13 strictly correlated electrons in an exponential dot

In the continuous plane, 13 electrons have a density ρ ∝ exp(−2r). Pairs at distance d repel with w = exp(−d/2)/d. V is the least mean repulsion of any plan, a joint distribution of the 13 positions with density ρ.

Bounds on V are rounded outwards (lower ones down, upper ones up), and percentages come from the printed numbers unless stated otherwise.

A first bound uses only ∫r²ρ = 13·1.5 = 19.5. As Σ_{i<j} d² = 13Σ|r_i|² − |Σr_i|², the mean d² of the 78 pairs is at most (1/6)·19.5 = 3.25, and since w is falling and convex in d², V is at least 78 times w at that d²: V ≥ 17.5.

Upper bounds. The mean number N(r) within r is 1, 2, … at r = 0.228, 0.347, 0.454, 0.559, 0.666, 0.779, 0.902, 1.04, 1.20, 1.40, 1.67, 2.11. Cut ρ into 2600 thin annuli of equal weight, deal them into 200 equally likely configurations, optimize each one's angles and rotate it at random. Placing electrons at N(r) = t, 1 + t, 2 + t, … for 0 < t < 1 gives V ≤ 39.968, the zigzag t, 2 − t, 2 + t, 4 − t, 4 + t, … gives 39.755, and annealing the deal gives 39.694 (33 s).

Lower bounds. Suppose w ≥ g = u(r) + u(r′) + Σ_{l≤L} K_l(r, r′) cos lθ at all radii and mutual angles θ, where each kernel K_l is positive semidefinite. Summed over all pairs and self-pairs, its term is a sum of squared multipole moments, which average at least those of ρ (zero for l > 0). So V ≥ 12∫ρu + ½∬ρρK₀ − ½Σ∫ρK_l(r, r). A semidefinite program finds g in 20 radial splines, and interval arithmetic checks it everywhere, lowering it slightly where needed. Gaps to the best plan are relative to its repulsion:
L | unknowns | V ≥ | gap | time | g at r = r′ = 0.84
0 | 210 | 24.889 | 37% | 6 s | 0.257
1 | 420 | 34.891 | 12% | 9 s | 0.459 + 0.291 cos θ
2 | 630 | 38.230 | 3.7% | 12 s | 0.586 + 0.469 cos θ + 0.140 cos 2θ
3 | 840 | 39.319 | 0.94% | 16 s | 0.668 + 0.592 cos θ + 0.232 cos 2θ + 0.067 cos 3θ
4 | 1050 | 39.585 | 0.27% | 19 s | 0.714 + 0.665 cos θ + 0.286 cos 2θ + 0.107 cos 3θ + 0.028 cos 4θ
6 | 1470 | 39.629 | 0.16% | 30 s | 0.735 + 0.698 cos θ + 0.314 cos 2θ + 0.128 cos 3θ + 0.042 cos 4θ + 0.009 cos 5θ
8 | 1890 | 39.632 | 0.16% | 41 s | 0.735 + 0.698 cos θ + 0.314 cos 2θ + 0.128 cos 3θ + 0.042 cos 4θ + 0.009 cos 5θ
Terms of g under 0.0005 in size are left out.

So 39.632 ≤ V ≤ 39.694. What follows is uncertified. In the best plan, multipole fluctuations account for 6% of the unrounded gap (l = 0), 13% (l = 1), 3% (l = 2), 5% (l = 3), 5% (l = 4) and 9% (l = 5). The rest is any other l, w − g on the plan's pairs, and discretization.

The bound's derivative approximates the Kantorovich potential v = δV/δρ; a trap −v would balance the repulsion. The last three columns are averages over the best plan, for an electron at r and for the count within r:
r | N(r) | ρ | v − v(3.1) | outward force | distance to nearest neighbour | count's variance
0.093 | 0.20 | 6.9 | 12.0 | 3.6 | 0.44 | 0.2
0.17 | 0.60 | 5.9 | 11.7 | 5.8 | 0.44 | 0.2
0.34 | 1.94 | 4.2 | 10.4 | 8.4 | 0.45 | 0.4
0.48 | 3.24 | 3.2 | 9.17 | 8.8 | 0.49 | 0.2
0.62 | 4.57 | 2.4 | 7.95 | 8.4 | 0.54 | 0.6
0.76 | 5.83 | 1.8 | 6.81 | 7.7 | 0.60 | 0.1
0.92 | 7.14 | 1.3 | 5.66 | 6.8 | 0.65 | 0.7
1.1 | 8.39 | 0.92 | 4.54 | 5.7 | 0.73 | 0.4
1.4 | 10.00 | 0.50 | 3.11 | 4.1 | 0.91 | 0.8
1.7 | 11.09 | 0.28 | 2.09 | 2.9 | 1.1 | 0.7
2.4 | 12.38 | 0.068 | 0.690 | 1.4 | 1.6 | 0.2
3.1 | 12.81 | 0.017 | 0 | 0.70 | 2.2 | 0.2

How closely the rounded series for g follow w at r = r′ = 0.84 (rounded and not yet lowered, they can slightly exceed it):
θ | w | L = 1 | L = 2 | L = 4 | L = 8
15° | 4.087 | 0.740 | 1.160 | 1.694 | 1.795
30° | 1.850 | 0.711 | 1.062 | 1.419 | 1.468
45° | 1.128 | 0.665 | 0.918 | 1.081 | 1.090
60° | 0.782 | 0.605 | 0.751 | 0.783 | 0.783
75° | 0.586 | 0.534 | 0.586 | 0.577 | 0.583
90° | 0.465 | 0.459 | 0.446 | 0.456 | 0.463
105° | 0.385 | 0.384 | 0.343 | 0.384 | 0.385
120° | 0.332 | 0.314 | 0.282 | 0.332 | 0.332
150° | 0.274 | 0.207 | 0.250 | 0.267 | 0.274
180° | 0.257 | 0.168 | 0.257 | 0.256 | 0.256

Each program's dual is a relaxed pair distribution. In any plan 13 + 2⟨Σ_{i<j} cos lθ⟩ is a mean square, but these distributions need to keep it nonnegative only for l ≤ L:
l | L = 1 | L = 2 | L = 4 | L = 8 | plan
1 | 0.2 | 0.6 | 0.02 | 0.1 | 0.2
2 | −134 | 0.4 | 2.1 | 1.8 | 2.1
3 | 46 | −115 | 0.5 | 1.6 | 1.5
4 | 143 | 62 | 9 | 8 | 7
5 | −36 | 17 | −40 | 7 | 13
6 | −91 | 102 | 68 | 19 | 53